Three strictly correlated electrons in a row of two model atoms

On a continuous line, the density ρ is a sum of normalized peaks, with weights 0.75 for exp(−2|x|) and 2.25 for exp(−|x − 6|). Pairs at distance d repel with w = 1/(d + 1). V is the least mean repulsion of any plan, a joint distribution of the three positions with density ρ.

Bounds on the repulsion are rounded outwards (lower ones down, upper ones up), but the terms of a sum to the nearest. Gaps come from the printed numbers.

Let N(x) be the mean number to the left of x. For falling, convex w, Seidl's plan is optimal (Colombo, De Pascale and Di Marino): draw t uniformly from (0, 1), and put the electrons where N(x) = t, t + 1 and t + 2. It keeps the count in every interval as steady as whole numbers allow. Here the electrons' territories meet at x = 4.50 and 6.12.

To bound its energy, cut t into K equal slices. Since w is convex, a pair's mean repulsion in a slice is at least w at its mean distance (Jensen), and at most the chord of w there, drawn across all distances that the positions' ranges allow (w at the least, if they are unbounded). For K = 5, with the chords from unrounded positions:
t | ranges of the positions | mean positions | repulsion ≥ | ≤
0 to 0.2 | −∞ to −0.32, 4.50 to 5.08, 6.12 to 6.34 | −0.824, 4.819, 6.225 | 0.1505 + 0.1242 + 0.4156 ≥ 0.690 | 0.734
0.2 to 0.4 | −0.32 to 0.03, 5.08 to 5.45, 6.34 to 6.63 | −0.125, 5.279, 6.478 | 0.1562 + 0.1315 + 0.4548 ≥ 0.742 | 0.754
0.4 to 0.6 | 0.03 to 0.44, 5.45 to 5.72, 6.63 to 7.03 | 0.209, 5.592, 6.818 | 0.1567 + 0.1314 + 0.4492 ≥ 0.737 | 0.749
0.6 to 0.8 | 0.44 to 2.91, 5.72 to 5.93, 7.03 to 7.73 | 1.21, 5.83, 7.34 | 0.1779 + 0.1403 + 0.3984 ≥ 0.716 | 0.748
0.8 to 1 | 2.91 to 4.50, 5.93 to 6.12, 7.73 to ∞ | 3.90, 6.02, 8.73 | 0.3205 + 0.1715 + 0.2695 ≥ 0.761 | 0.964

Averaging over the slices, with the last upper bound standing for V in gap/V:
K | V ≥ | V ≤ | gap/V | time
1 | 0.698 | 2.382 | 229% | <0.01 s
2 | 0.710 | 1.013 | 41% | 0.01 s
5 | 0.7292 | 0.7898 | 8.2% | 0.02 s
20 | 0.7342 | 0.7411 | 0.94% | 0.05 s
100 | 0.73487 | 0.73558 | 0.097% | 0.2 s
500 | 0.734940 | 0.735031 | 0.012% | 1 s

The dual certificate is the Kantorovich potential u, whose slope at x is the leftward force from the other electrons when one is at x. With u(−∞) = 0, uncertified and from unrounded positions:
x | ρ | N(x) | the others | u′ | u
−1 | 0.10 | 0.052 | 4.7, 6.2 | 0.037 | 0.276
0 | 0.75 | 0.378 | 5.4, 6.6 | 0.042 | 0.317
1 | 0.11 | 0.707 | 5.8, 7.3 | 0.048 | 0.360
2 | 0.034 | 0.764 | 5.9, 7.6 | 0.065 | 0.416
3 | 0.058 | 0.805 | 5.9, 7.8 | 0.095 | 0.494
4 | 0.15 | 0.902 | 6.0, 8.4 | 0.143 | 0.612
5 | 0.41 | 1.164 | −0.4, 6.3 | 0.165 | 0.762
6 | 1.1 | 1.875 | 3.8, 8.2 | −9×10⁻⁵ | 0.920
7 | 0.41 | 2.586 | 0.4, 5.7 | −0.207 | 0.724
8 | 0.15 | 2.848 | 3.6, 6.0 | −0.143 | 0.554
9 | 0.056 | 2.944 | 4.2, 6.1 | −0.095 | 0.436
10 | 0.021 | 2.979 | 4.4, 6.1 | −0.065 | 0.358

Moving the peaks, with their shapes fixed (K = 200):
centres | V ≥ | V ≤
0, 3 | 0.90173 | 0.90216
0, 4.5 | 0.79582 | 0.79616
0, 9 | 0.66892 | 0.66919
0, 12 | 0.63381 | 0.63410